Temple and Schur bounds for Ni₃Cu₂ as an open chain of 5

Sites 1, 2, 4 are Ni²⁺ (s = 1); sites 3, 5 are Cu²⁺ (s = 1/2). H = Σ J Sᵢ·Sⱼ over 4 bonds (model values, cm⁻¹):
J = 60 on 4–5
J = 50 on 3–4
J = 40 on 2–3
J = 5 on 1–2
Bound E(S), the lowest energy of total spin S, and find the ground state's spin.

Bounds are rounded outwards (lower ones down, upper ones up), and the squared elements w and the terms of Schur's sum are rounded up. Errors and differences come from the printed numbers.

With S(…) summing spins, H is H₀ = 60 S₄·S₅ + 40 S(2,4,5)·S₃ plus V = 5 S₁·S₂ + 10 S₃·S₄ − 40 S₃·S₅. If S(4,5), S(2,4,5) and S(2,3,4,5) have spins a, b and c, H₀ has Kambe's levels ε = 30 a(a+1) − 20 b(b+1) + 20 c(c+1) − 97.5. Piece by piece,
  5 S₁·S₂ ≥ −5×1×(1 + 1) = −10
  10 S₃·S₄ ≥ −10×(1/2)×(1 + 1) = −10
  −40 S₃·S₅ ≥ −40×(1/2)×(1/2) = −10
So V ≥ −10 − 10 − 10 = −30.

By Weyl, a sector's nth level is at least its nth ε − 30; ρ is this bound for n = 2. Its first Kambe state has ⟨H⟩ = η ≥ E, where each bond of V adds J × projection factors × the dot product of the groups it joins. V's squared elements w to other states follow from 6j symbols, and only nonzero ones are listed. Temple gives E ≥ η − Σw/(ρ − η) if η < ρ. The Schur complement gives E ≥ L if L < ρ and Σ w/(ε − 30 − L) ≤ η − L.

S = 0, 4 multiplets: (a, b, c) = (1/2, 3/2, 1) at ε = −110, (1/2, 1/2, 1) at −50, (3/2, 3/2, 1) at −20, (3/2, 1/2, 1) at 40.
  η = −110 + 5×(5/6)×(−2) + 10×(4/9)×(−5/4) − 40×(−1/9)×(−5/4) = −1165/9, between −129.4445 and −129.4444, and ρ = −80.
  To (1/2, 1/2, 1) at −50: w = (3×5 + 4×10 + 40)²×2/81 < 222.84
  To (3/2, 3/2, 1) at −20: w = (10 + 40)²×5/81 < 154.33
  To (3/2, 1/2, 1) at 40: w = (10 + 40)²×1/81 < 30.865
  Temple: E ≥ −129.4445 − 408.035/49.4444 ≥ −137.70.
  Schur: L = −135.48 works, as 222.84/55.48 + 154.33/85.48 + 30.865/145.48 ≤ 4.0166 + 1.8055 + 0.2122 = 6.0343 ≤ 6.0355.

S = 1, 9 multiplets: (a, b, c) = (1/2, 3/2, 1) at ε = −110, (1/2, 1/2, 0) at −90, (1/2, 1/2, 1) at −50, (3/2, 5/2, 2) at −40, …
  η = −110 + 5×(5/6)×(−1) + 10×(4/9)×(−5/4) − 40×(−1/9)×(−5/4) = −2255/18, between −125.2778 and −125.2777, and ρ = −120.
  To (1/2, 1/2, 0) at −90: w = 5²×4/9 < 11.112
  To (1/2, 1/2, 1) at −50: w = (3×5 + 8×10 + 2×40)²×1/162 < 189.05
  To (1/2, 3/2, 2) at −30: w = 5²×5/36 < 3.4723
  To (3/2, 3/2, 1) at −20: w = (10 + 40)²×5/81 < 154.33
  To (3/2, 1/2, 1) at 40: w = (10 + 40)²×1/81 < 30.865
  Temple: E ≥ −125.2778 − 388.8293/5.2777 ≥ −198.96, worse than Weyl's −140.
  Schur: L = −131.99 works, as 11.112/11.99 + 189.05/51.99 + 3.4723/71.99 + 154.33/81.99 + 30.865/141.99 ≤ 0.9268 + 3.6363 + 0.0483 + 1.8824 + 0.2174 = 6.7112 ≤ 6.7122.

S = 2, 8 multiplets: (a, b, c) = (1/2, 3/2, 1) at ε = −110, (1/2, 1/2, 1) at −50, (3/2, 5/2, 2) at −40, (1/2, 3/2, 2) at −30, …
  η = −110 + 5×(5/6) + 10×(4/9)×(−5/4) − 40×(−1/9)×(−5/4) = −2105/18, between −116.945 and −116.944, and ρ = −80.
  To (1/2, 1/2, 1) at −50: w = (3×5 − 8×10 − 2×40)²×1/162 < 129.8
  To (1/2, 3/2, 2) at −30: w = 5²×1/4 = 6.25
  To (3/2, 3/2, 1) at −20: w = (10 + 40)²×5/81 < 154.4
  To (3/2, 1/2, 1) at 40: w = (10 + 40)²×1/81 < 30.87
  Temple: E ≥ −116.945 − 321.32/36.944 ≥ −125.65.
  Schur: L = −122.47 works, as 129.8/42.47 + 6.25/62.47 + 154.4/72.47 + 30.87/132.47 ≤ 3.057 + 0.101 + 2.131 + 0.234 = 5.523 ≤ 5.525.

Diagonalization certifies −133.243 ≤ E(0) ≤ −133.242. Errors from that upper end, relative to η − E ≈ −129.4444 + 133.242 = 3.7976, with Schur and Ritz keeping the lowest Kambe states exactly:
  Weyl: ≥ −140 (178%)
  Temple: ≥ −137.70 (117%)
  1 state: ≥ −135.48 (59%), ≤ −129.4444 (100%)
  2 states: ≥ −133.56 (8.4%), ≤ −132.47 (20%)
  3 states: ≥ −133.262 (0.53%), ≤ −133.152 (2.4%)
Second-order perturbation theory, −129.4444 − 222.84/60 − 154.33/90 − 30.865/150 ≈ −135.08, is too low by 48% of η − E.

For other spins Weyl gives E(3) ≥ −70 from (3/2, 5/2, 2), E(4) ≥ 50 from (3/2, 5/2, 3). So S = 0 is lowest, by between −131.99 + 133.242 = 1.252 and −125.2777 + 133.243 = 7.9653 cm⁻¹.